⁷⁷Sr in the p3/2–f5/2–p1/2 shell model with pairing and quadrupole forces, spin 5/2

⁷⁷Sr is modelled as ten protons and eleven neutrons outside an inert ⁵⁶Ni core, in the finite basis of the orbits 1p3/2, 0f5/2 and 1p1/2 at ε = 0, 0.8 and 1.1 MeV. They interact only through isovector pairing of time-reversed states, with G = 0.2 MeV (so that a J = 0 pair in one orbit gains (j + ½)G), and the force −0.1 MeV·(r₁r₂/b²)² P₂(cos θ₁₂) between distinct nucleons, for oscillator orbitals of length b. Bound E, the lowest of the 32 levels with spin I = 5/2.

Bounds are rounded outwards (lower ones down, upper ones up). Gaps come from the printed numbers.

Diagonal elements of the interaction V, in MeV:
p3/2–p3/2, J = 0…3: −0.81, −0.08, 0.24, −0.08
p3/2–f5/2, J = 1…4: −0.35, 0.10, 0.20, −0.15 (T = 0) and −0.30, −0.01, 0.31, −0.08 (T = 1)
p3/2–p1/2, J = 1, 2: −0.41, −0.08 (T = 0) and 0.41, 0.08 (T = 1)
f5/2–f5/2, J = 0…5: −1.06, −0.30, −0.05, 0.19, 0.23, −0.17
f5/2–p1/2, J = 2, 3: 0.06, −0.28 (T = 0) and −0.06, 0.28 (T = 1)
p1/2–p1/2, J = 0, 1: −0.20, 0
Between J = 0 pairs in p3/2, f5/2, p1/2, V ≈ [−0.81, −0.59, −0.86; −0.59, −1.06, −0.83; −0.86, −0.83, −0.20].

Average over all determinants of protons (p3/2)⁴ (f5/2)⁶, neutrons (p3/2)⁴ (f5/2)⁶ (p1/2)¹. Pair counts times means of the unrounded V, isospin 0 then 1, are 10·(−0.0810) + 18·0.0683 for p3/2–p3/2, 24·(−0.0200) + 72·0.0200 for p3/2–f5/2, 2·(−0.2025) + 6·0.2025 for p3/2–p1/2, 21·(−0.0661) + 45·0.0526 for f5/2–f5/2 and 3·(−0.1400) + 9·0.1400 for f5/2–p1/2. With Σε = 10.7, this centroid, taken without regard to spin, is 14.71.

H is the sum over 210 pairs of V + (ε₁ + ε₂)/20, whose lowest eigenvalues, with their (J, T), are at least −2.170 (0, 1), −0.980 (1, 0), −0.795 (1, 0), −0.704 (2, 0) and −0.673 (2, 1). So E ≥ 210·(−2.170) ≥ −455.70. By Sasaki's bound one pair state holds at most (21 − 1)/2 = 10 pairs, so filling the multiplets gives E ≥ 30·(−2.170) + 30·(−0.980) + 30·(−0.795) + 50·(−0.704) + 70·(−0.673) ≥ −200.66.

Minimizing ⟨H⟩ over two-body density matrices that obey necessary conditions gives a lower bound. Coupled to good angular momentum, the matrix has 63 entries, with ⟨I²⟩ = 35/4 (which fixes the spin only on average) and ⟨T²⟩ ≥ 3/4. D, Q and G require ⟨O†O⟩ ≥ 0 for O = aa, a†a† and a†a, and T1 and T2 require ⟨O†O + OO†⟩ ≥ 0 for a†a†a† and a†a†a, in blocks labelled by the rank and isospin of O. Where a row's optimum clearly violates a block not yet imposed, one is named.
conditions | blocks, largest size | E ≥ | gap | violated eigenvalue | time
D | 10, 5 | −284.66 | 13415% | G(1, 0): −31 | 30 ms
DQ | 20, 5 | 12.71 | 80% | G(1, 0): −0.36 | 40 ms
DG | 22, 8 | 8.73 | 258% | Q(3, 0): −0.12 | 70 ms
DQG | 32, 8 | 13.48 | 45% | T2(1/2, 1/2): −0.030 | 90 ms
+T1 | 45, 22 | 13.48 | 45% | T2(1/2, 1/2): −0.030 | 0.2 s
+T2 | 60, 66 | 13.66 | 37% | – | 1 s
From above, diagonalization (79 states, 60 ms) gives 14.49. So 13.66 ≤ E ≤ 14.49 MeV, with the lower bound from the +T2 row, whose own certificate isn't printed. Gaps to that upper bound are shares of 2.23 MeV, the depth of V's lowest eigenvalue.

In the trial state, the DQG certificate's squares make up its gap of 1.01 MeV (G 54%, Q 46%). Of its 12 G blocks, these matter most. Listed, from unrounded values, are the lowest eigenvalue at the DQ optimum, the MeV lost if the block is dropped, its squares' value in the trial state, and the main transitions in its leading square.
block | eigenvalue | loss | value | transitions
(1, 0) | −0.36 | 0.20 | 0.26 | 82% p3/2→p3/2, 10% f5/2→p3/2, 5% p1/2→p1/2
(2, 0) | −0.10 | 0.089 | 0.27 | 79% p1/2→p3/2, 10% p1/2→f5/2, 8% p3/2→p1/2

The orbits' occupations (uncertified), and the number of pairs in the fullest J = 0 isotriplet:
optimum | p3/2 | f5/2 | p1/2 | pairs
DQ | 7.65 | 10.79 | 2.57 | 4.07
DQG | 7.74 | 10.87 | 2.39 | 3.39
+T1 | 7.74 | 10.87 | 2.39 | 3.39
+T2 | 7.73 | 10.87 | 2.40 | 3.24
diagonalization | 7.76 | 10.69 | 2.56 | 2.93

With ⟨H⟩ ≤ 14.49 added, the last rung proves that the lowest state has, on average, 6.88 to 8.00 nucleons in p3/2, 9.77 to 11.62 in f5/2 and 1.59 to 3.45 in p1/2. So f5/2 holds at least 0.38 fewer than the 12 of simple filling.